Consistent marginals for the spin-(1, ½) Ising bond-alternating chain with single-ion anisotropy and a field along z

Each cell n ∈ ℤ has spins aₙ and bₙ of lengths 1 and ½ (ħ = 1), and

H = Σₙ [−aˣₙbˣₙ − 2 bˣₙaˣₙ₊₁ − (aᶻₙ)² − 0.5 (aᶻₙ + bᶻₙ)].

Bound the ground-state energy per cell, e, by requiring a cluster's density matrix to look translation invariant.

Gaps and percentages come from the printed, rounded numbers, unless stated otherwise.

On the consecutive sites a₁, b₁, a₂, b₂ (written a₁…b₂), sharing each term equally among its copies gives

K = −(1/2) [aˣ₁bˣ₁ + aˣ₂bˣ₂ + (aᶻ₁)² + (aᶻ₂)²] − 2 bˣ₁aˣ₂ − (1/4) (aᶻ₁ + aᶻ₂ + bᶻ₁ + bᶻ₂),

whose translates add up to H. The sectors of K begin at −2.41001 for even parity of the number of steps down from all spins up and −2.377 for odd. So e ≥ −2.411 (bounds are verified and rounded outwards). Averaged over translations, the true state has the same reduced density matrix (marginal) on a₁b₁ and a₂b₂, and minimizing ⟨K⟩ under that condition raises the bound to −2.263. To see what matters, each row below requires one more operator to have the same mean on all its copies in the cluster. Each was picked for its gain and simplicity, from up to 13 tried at that step.

operator | copies' means in the previous optimal density matrix | e ≥ | part of the full gain so far | lost if only this row is dropped (from unrounded values)
(aᶻₙ)² | 0.95, 0.66 | −2.309 | 69% | 24%
aᶻₙ | 0.71, 0.43 | −2.283 | 86% | 19%
bᶻₙ | 0.14, 0.32 | −2.263 | 100% | 14%

The multipliers of these conditions add terms that cancel between translates. Rounded, they give the certificate

K′ = −0.5 aˣ₁bˣ₁ − 0.5 aˣ₂bˣ₂ − 2 bˣ₁aˣ₂ − 0.1 (aᶻ₁)² − 0.9 (aᶻ₂)² − 0.1 aᶻ₁ − 0.4 aᶻ₂ − 0.5 bᶻ₁.

The sectors of K′ begin at −2.264 for even parity and −2.264 for odd. So e ≥ −2.264. The last row's −2.263 uses the multipliers before rounding, in a separate certificate.

On b₁…b₃, equal shares give −2.26331, and equal marginals on b₁a₂b₂ and b₂a₃b₃ give −2.25391.

operator | copies' means in the previous optimal density matrix | e ≥ | part of the full gain so far | lost if only this row is dropped (from unrounded values)
(aᶻₙ)²bᶻₙ | 0.11, 0.21 | −2.25604 | 77% | 3%
bʸₙ(aᶻₙ₊₁)²bʸₙ₊₁ | −0.017, −0.048 | −2.25480 | 91% | 6%
bᶻₙaᶻₙ₊₁ | 0.137, 0.112 | −2.25456 | 93% | 0.7%
bʸₙbʸₙ₊₁ | −0.016, −0.013 | −2.25447 | 94% | 1%
bᶻₙ | 0.145, 0.146, 0.151 | −2.25440 | 95% | 2%
aᶻₙbᶻₙ | 0.101, 0.109 | −2.25430 | 96% | 0.8%
bᶻₙ(aᶻₙ₊₁)² | 0.144, 0.140 | −2.25425 | 96% | 0.5%

Rounded, the multipliers of these conditions give

K″ = −0.5 aˣ₂bˣ₂ − 0.5 aˣ₃bˣ₃ − bˣ₁aˣ₂ − bˣ₂aˣ₃ − 0.5 (aᶻ₂)² − 0.5 (aᶻ₃)² − 0.25 aᶻ₂ − 0.25 aᶻ₃ − 0.2 bᶻ₁ − 0.15 bᶻ₂ − 0.15 bᶻ₃ − 0.1 (aᶻ₂)²bᶻ₂ + 0.1 (aᶻ₃)²bᶻ₃ + 0.1 bʸ₁(aᶻ₂)²bʸ₂ − 0.1 bʸ₂(aᶻ₃)²bʸ₃ − 0.05 bʸ₁bʸ₂ + 0.05 bʸ₂bʸ₃ + 0.05 bᶻ₁(aᶻ₂)² − 0.05 bᶻ₂(aᶻ₃)².

The multiplier of bᶻₙaᶻₙ₊₁ rounds to zero. The multiplier of aᶻₙbᶻₙ rounds to zero. The sectors of K″ begin at −2.254672 for even parity and −2.252 for odd. So e ≥ −2.25468. The last row's −2.25425 uses the multipliers before rounding, and the full −2.25391 uses all the conditions, in separate certificates.

Matrix-product states of bond dimension χ give e ≤ −2.2497 (χ = 2 to 32). The best product state found has −2.24393, so the correlation energy is about 0.00577. The table's three lower bounds impose no condition, equal means for the terms of H, and equal marginals. The gap from the third to −2.2497 is given relative to the correlation energy.

best cluster tried of each length | states | no condition | terms of H | marginals | gap | time
b₁a₂b₂ | 12 | −2.279 | −2.273 | −2.273 | 404% | 0.03 s
a₁…b₂ | 36 | −2.411 | −2.263 | −2.263 | 231% | 0.04 s
b₁…b₃ | 72 | −2.26331 | −2.25422 | −2.25391 | 73% | 0.06 s
a₁…b₃ | 216 | −2.343 | −2.2529 | −2.2527 | 52% | 0.3 s
b₁…b₄ | 432 | −2.2590 | −2.2511 | −2.2509 | 21% | 4 s

Hence −2.2509 ≤ e ≤ −2.2497. The lower bound comes from the marginals on b₁…b₄, by a separate certificate that is not printed. On b₁…b₄, operators outside H close 14% of the gap left at −2.2511.

uncertified mean | optimum on 4 spins | on 7 | trial state
aˣₙbˣₙ | 0.377 | 0.389 | 0.393
bˣₙaˣₙ₊₁ | 0.388 | 0.397 | 0.399
(aᶻₙ)² | 0.748 | 0.735 | 0.732
aᶻₙ | 0.554 | 0.535 | 0.531
bᶻₙ | 0.168 | 0.131 | 0.123

The optimum has entropy under 0.01 bits on a₁…b₂ but 1.00 on a₁b₁, a drop that no translation-invariant state can have. On b₁…b₄ the drop is 0.63 bits.

With coefficient g on O = aᶻₙ + bᶻₙ, equal marginals within a₁…b₃ and freshly optimized trial states with χ ≤ 16 give:

g | e ≥ | e ≤ | product state | gap | ⟨O⟩ at the optimum | in the trial state
−0.25 | −2.12470 | −2.12453 | −2.12384 | 25% | 0.345 | 0.343
−0.5 | −2.2527 | −2.2497 | −2.24393 | 52% | 0.680 | 0.654
−0.75 | −2.466 | −2.452 | −2.426 | 54% | 1.017 | 0.979
−1 | −2.7511 | −2.7426 | −2.6599 | 10% | 1.242 | 1.270
−1.5 | −3.4198 | −3.4179 | −3.2612 | 1.2% | 1.396 | 1.401